Positive kernels for the spin-1 chain with XX couplings 1/r³ and a transverse field

Each site n ∈ ℤ has a spin Sₙ of length 1 (ħ = 1), and

H = Σₙ Σᵣ J(r) (SˣₙSˣₙ₊ᵣ + SʸₙSʸₙ₊ᵣ) + Σₙ [−1.5 Sᶻₙ],

with J(r) = 1/r³ for every r ≥ 1. Bound the ground-state energy per site, e, with no cut-off on the range.

Bounds are rounded outwards (lower ones down, upper ones up), and each term of a lower bound is rounded down. Gaps and percentages come from the printed numbers.

For a block of ℓ adjacent spins with total spin T, let Q(ℓ) = (Tˣ)² + (Tʸ)² ≥ 0. Summed over positions, it holds each pair at distance r < ℓ with weight 2(ℓ − r), and each [(Sˣₙ)² + (Sʸₙ)²] with weight ℓ. Since J = 1, 1/8, 1/27, 1/64, 1/125, 1/216, … is convex, the numbers a(ℓ) = [J(ℓ − 1) − 2J(ℓ) + J(ℓ + 1)]/2 are positive: a(4) ≈ 0.00689, a(5) ≈ 0.00213, a(6) ≈ 0.000828, a(7) ≈ 0.000376, …. Per site, the sum of a(ℓ)Q(ℓ) over ℓ ≥ 4 is ½G(0) [(Sˣₙ)² + (Sʸₙ)²] + Σᵣ G(r) [SˣₙSˣₙ₊ᵣ + SʸₙSʸₙ₊ᵣ], where G equals J for r ≥ 3 and continues inwards along a straight line, G(2) = 101/1728, G(1) = 23/288 and G(0) = 175/1728. G is called a positive kernel because this operator is nonnegative.

Taking that operator out of H leaves J − G = 265/288 at r = 1 and 115/1728 at r = 2, the short-range terms, and the self-energy −(175/3456) [(Sˣₙ)² + (Sʸₙ)²]. This is the sum of the translates of

K = (265/576) (Sˣ₁Sˣ₂ + Sʸ₁Sʸ₂ + Sˣ₂Sˣ₃ + Sʸ₂Sʸ₃) + (115/1728) (Sˣ₁Sˣ₃ + Sʸ₁Sʸ₃) − (1/2) (Sᶻ₁ + Sᶻ₂ + Sᶻ₃) − (175/10368) [(Sˣ₁)² + (Sʸ₁)² + (Sˣ₂)² + (Sʸ₂)² + (Sˣ₃)² + (Sʸ₃)²],

and so at least K's lowest level per site. The lowest sectors of K begin at −1.129 for total Sᶻ = 0 (7 states), −1.544 for 1 (6), −1.68573 for 2 (3) and −5359/3456 ≈ −1.551 for 3 (1). So e ≥ −1.6858.

A matrix-product state of bond dimension 24, with blocks of over 49 spins bounded piecewise by Cauchy–Schwarz, gives e ≤ −1.550. It has ⟨Q(4)⟩ = 3.04, ⟨Q(5)⟩ = 4.12, ⟨Q(6)⟩ = 4.54, ⟨Q(7)⟩ = 5.58 and ⟨Q(12)⟩ = 9.00. Its Σ a(ℓ)⟨Q(ℓ)⟩ over 4 ≤ ℓ ≤ 49 is 0.039, which is 29% of the gap from −1.550 down to −1.6858.

Using only blocks with ℓ ≥ 6 gives G(0), …, G(4) ≈ 0.0249, 0.0215, 0.0181, 0.0147, 0.01137, so J − G ≈ 0.9785, 0.1069, 0.0223, 0.0043. Sharing each remaining term unevenly among its copies on five spins gives

K = 0.21 (Sˣ₁Sˣ₂ + Sʸ₁Sʸ₂) + 0.27925 (Sˣ₂Sˣ₃ + Sʸ₂Sʸ₃) + 0.27925 (Sˣ₃Sˣ₄ + Sʸ₃Sʸ₄) + 0.21 (Sˣ₄Sˣ₅ + Sʸ₄Sʸ₅) + 0.05 (Sˣ₁Sˣ₃ + Sʸ₁Sʸ₃) + 0.0069 (Sˣ₂Sˣ₄ + Sʸ₂Sʸ₄) + 0.05 (Sˣ₃Sˣ₅ + Sʸ₃Sʸ₅) + 0.01115 (Sˣ₁Sˣ₄ + Sʸ₁Sʸ₄) + 0.01115 (Sˣ₂Sˣ₅ + Sʸ₂Sʸ₅) + 0.0043 (Sˣ₁Sˣ₅ + Sʸ₁Sʸ₅) − 0.11 Sᶻ₁ − 0.46 Sᶻ₂ − 0.36 Sᶻ₃ − 0.46 Sᶻ₄ − 0.11 Sᶻ₅ + 0.01 [(Sˣ₁)² + (Sʸ₁)²] − 0.03 [(Sˣ₂)² + (Sʸ₂)²] + 0.0276 [(Sˣ₃)² + (Sʸ₃)²] − 0.03 [(Sˣ₄)² + (Sʸ₄)²] + 0.01 [(Sˣ₅)² + (Sʸ₅)²].

The lowest sectors of K begin at −1.518 for total Sᶻ = 2, −1.5723 for 3, −1.571 for 4 and −1.5124 for 5. So e ≥ −1.5723 − 0.0003 (rounding of the couplings) = −1.5726.

Below, couplings that fit in a cluster are bounded by minimizing over density matrices with equal left and right marginals. The longer ones are each set to their least value, about −1.414 J(r), or absorbed in a kernel that equals J at those distances. It is the straight line, or an optimized one that may hold any squares of weighted sums of 25 adjacent spins. A gap is the distance to −1.550 as a fraction of |e| ≈ 1.550.

spins | ΣJ beyond the cluster | bond by bond | gap | straight line | gap | optimized | gap | its time
3 | 0.077 | −1.693 | 9.2% | −1.637 | 5.6% | −1.624 | 4.8% | 0.07 s
4 | 0.040 | −1.638 | 5.7% | −1.595 | 2.9% | −1.588 | 2.5% | 0.09 s
5 | 0.024 | −1.595 | 2.9% | −1.572 | 1.4% | −1.568 | 1.2% | 0.3 s

Altogether −1.568 ≤ e ≤ −1.550. The lower bound comes from the table's optimized entry for five spins, by a separate certificate that is not printed. On five spins the optimized kernel leaves a gap of 0.018, 2.5 times smaller than the 0.045 from bounding far bonds one by one. The kernels there, and the uncertified means of SˣₙSˣₙ₊ᵣ + SʸₙSʸₙ₊ᵣ, are:

r | J | straight-line G | optimized G | mean with the optimized G | in the trial state
0 | – | 0.0249 | 0.0145 | – | –
1 | 1.0 | 0.0215 | 0.0090 | −0.480 | −0.491
2 | 0.13 | 0.0181 | 0.0060 | 0.457 | 0.440
3 | 0.037 | 0.0147 | 0.0052 | −0.436 | −0.392
4 | 0.016 | 0.0114 | 0.0061 | 0.426 | 0.355